A relativistic kinetic energy with a linear-plus-quartic potential in two dimensions

(a) A particle in two dimensions has H = √(p² + M²) + V with M = 0 and V = 2r⁴ + 4r (ħ = c = 1). Enclose its lowest energy E₀.
(b) Enclose its lowest energy E₀ with angular momentum ℓ = 2. The rest is as in (a).
(c) Enclose its lowest energy E₀ with angular momentum ℓ = 3. The rest is as in (a).

Bounds are rounded outwards (lower ones down, upper ones up). Gaps and percentages come from the rounded numbers as printed.

(a) As e^(−t|p|) preserves positivity, Barta's |p| ≥ (|p|φ)/φ holds for φ > 0. On the Poisson kernel b(b² + r²)^(−3/2), and on its integral over b, |p| acts as −∂/∂b.

φ = (1/9 + r²)^(−1/2) gives |p| ≥ (1/3)/(1/9 + r²). With U = V + (1/3)/(1/9 + r²),
  (9r² + 1)(U − 226/81) = 18r⁶ + 2r⁴ + 36r³ − 226r²/9 + 4r + 17/81 = (r − 1/3)²(18r⁴ + 12r³ + 8r² + 40r + 2/3) + 11/81 ≥ 0
so E₀ ≥ 226/81 > 2.790.

φ = (49/144 + r²)^(−3/2) gives |p| ≥ (7/6 − 12r²/7)/(49/144 + r²). With U = V + (7/6 − 12r²/7)/(49/144 + r²),
  (144r² + 49)(U − 67/20) = 288r⁶ + 98r⁴ + 576r³ − 25524r²/35 + 196r + 77/20 = (r − 1/2)²(288r⁴ + 288r³ + 314r² + 818r + 717/70) + 61r/35 + 361/280 ≥ 0
so E₀ ≥ 67/20 = 3.35.

Upper bound. The state ψ = e^(−a²r²/2) has ⟨H⟩ = √π·a/2 + 4/a⁴ + 2√π/a. That is least near a = 2.33, and a = 5/2 gives E₀ ≤ 5√π/4 + 64/625 + 4√π/5 = 64/625 + 41√π/20 < 3.736.

So 3.350 ≤ E₀ ≤ 3.736, a gap of 10% of the height above M + min V (3.71). Numerically (uncertified) E₀ ≈ 3.7050. On the same scale the lower bounds 2.790 and 3.350 miss it by 25% and 9.6%, and the upper by 0.84%.

(b) Writing ψ = r²e^(2iθ)f(r) makes f a radial function in 6 dimensions, on which |p| acts as it does there. On the Poisson kernel b(b² + r²)^(−7/2), and on its integral over b, |p| acts as −∂/∂b.

φ = (9/25 + r²)^(−5/2) gives |p| ≥ 3/(9/25 + r²). With U = V + 3/(9/25 + r²),
  (25r² + 9)(U − 27/4) = 50r⁶ + 18r⁴ + 100r³ − 675r²/4 + 36r + 57/4 = (r − 2/3)²(50r⁴ + 2097r³/32 + 5103r²/64 + 2835r/16 + 513/16) + 109r⁵/96 + 1969r⁴/576 ≥ 0
so E₀ ≥ 27/4 = 6.75.

φ = (16/25 + r²)^(−7/2) gives |p| ≥ (24/5 − 5r²/4)/(16/25 + r²). With U = V + (24/5 − 5r²/4)/(16/25 + r²),
  (25r² + 16)(U − 209/30) = 50r⁶ + 32r⁴ + 100r³ − 2465r²/12 + 64r + 128/15 = (r − 2/3)²(50r⁴ + 200r³/3 + 296r²/3 + 1008r/5 + 96/5) + 44r³/135 + 179r²/540 ≥ 0
so E₀ ≥ 209/30 > 6.96.

Upper bound. The state f = e^(−a²r²/2) has ⟨H⟩ = 15√π·a/16 + 24/a⁴ + 15√π/(4a). That is least near a = 2.66, and a = 5/2 gives E₀ ≤ 75√π/32 + 384/625 + 3√π/2 < 7.43.

So 6.96 ≤ E₀ ≤ 7.43, a gap of 6.4% of the height above M + min V (7.39). Numerically (uncertified) E₀ ≈ 7.393. On the same scale the lower bounds 6.75 and 6.96 miss it by 8.7% and 5.9%, and the upper by 0.50%.

(c) Writing ψ = r³e^(3iθ)f(r) makes f a radial function in 8 dimensions, on which |p| acts as it does there. On the Poisson kernel b(b² + r²)^(−9/2), and on its integral over b, |p| acts as −∂/∂b.

φ = (16/25 + r²)^(−7/2) gives |p| ≥ (28/5)/(16/25 + r²). With U = V + (28/5)/(16/25 + r²),
  (25r² + 16)(U − 41/5) = 50r⁶ + 32r⁴ + 100r³ − 205r² + 64r + 44/5 = (r − 2/3)²(50r⁴ + 200r³/3 + 296r²/3 + 5452r/27 + 99/5) + 236r²/405 + 796r/1215 ≥ 0
so E₀ ≥ 41/5 = 8.2.

φ = (81/100 + r²)^(−9/2) gives |p| ≥ (36/5 − 10r²/9)/(81/100 + r²). With U = V + (36/5 − 10r²/9)/(81/100 + r²),
  (100r² + 81)(U − 209/25) = 200r⁶ + 162r⁴ + 400r³ − 8524r²/9 + 324r + 1071/25 = (r − 7/10)²(200r⁴ + 280r³ + 456r² + 4506r/5 + 612/7) + 5828r²/1575 + 1203r/250 ≥ 0
so E₀ ≥ 209/25 = 8.36.

Upper bound. The state f = e^(−a²r²/2) has ⟨H⟩ = 35√π·a/32 + 40/a⁴ + 35√π/(8a). That is least near a = 2.79, and a = 3 gives E₀ ≤ 105√π/32 + 40/81 + 35√π/24 = 40/81 + 455√π/96 < 8.90.

So 8.36 ≤ E₀ ≤ 8.90, a gap of 6.1% of the height above M + min V (8.85). Numerically (uncertified) E₀ ≈ 8.845. On the same scale the lower bounds 8.20 and 8.36 miss it by 7.3% and 5.5%, and the upper by 0.62%.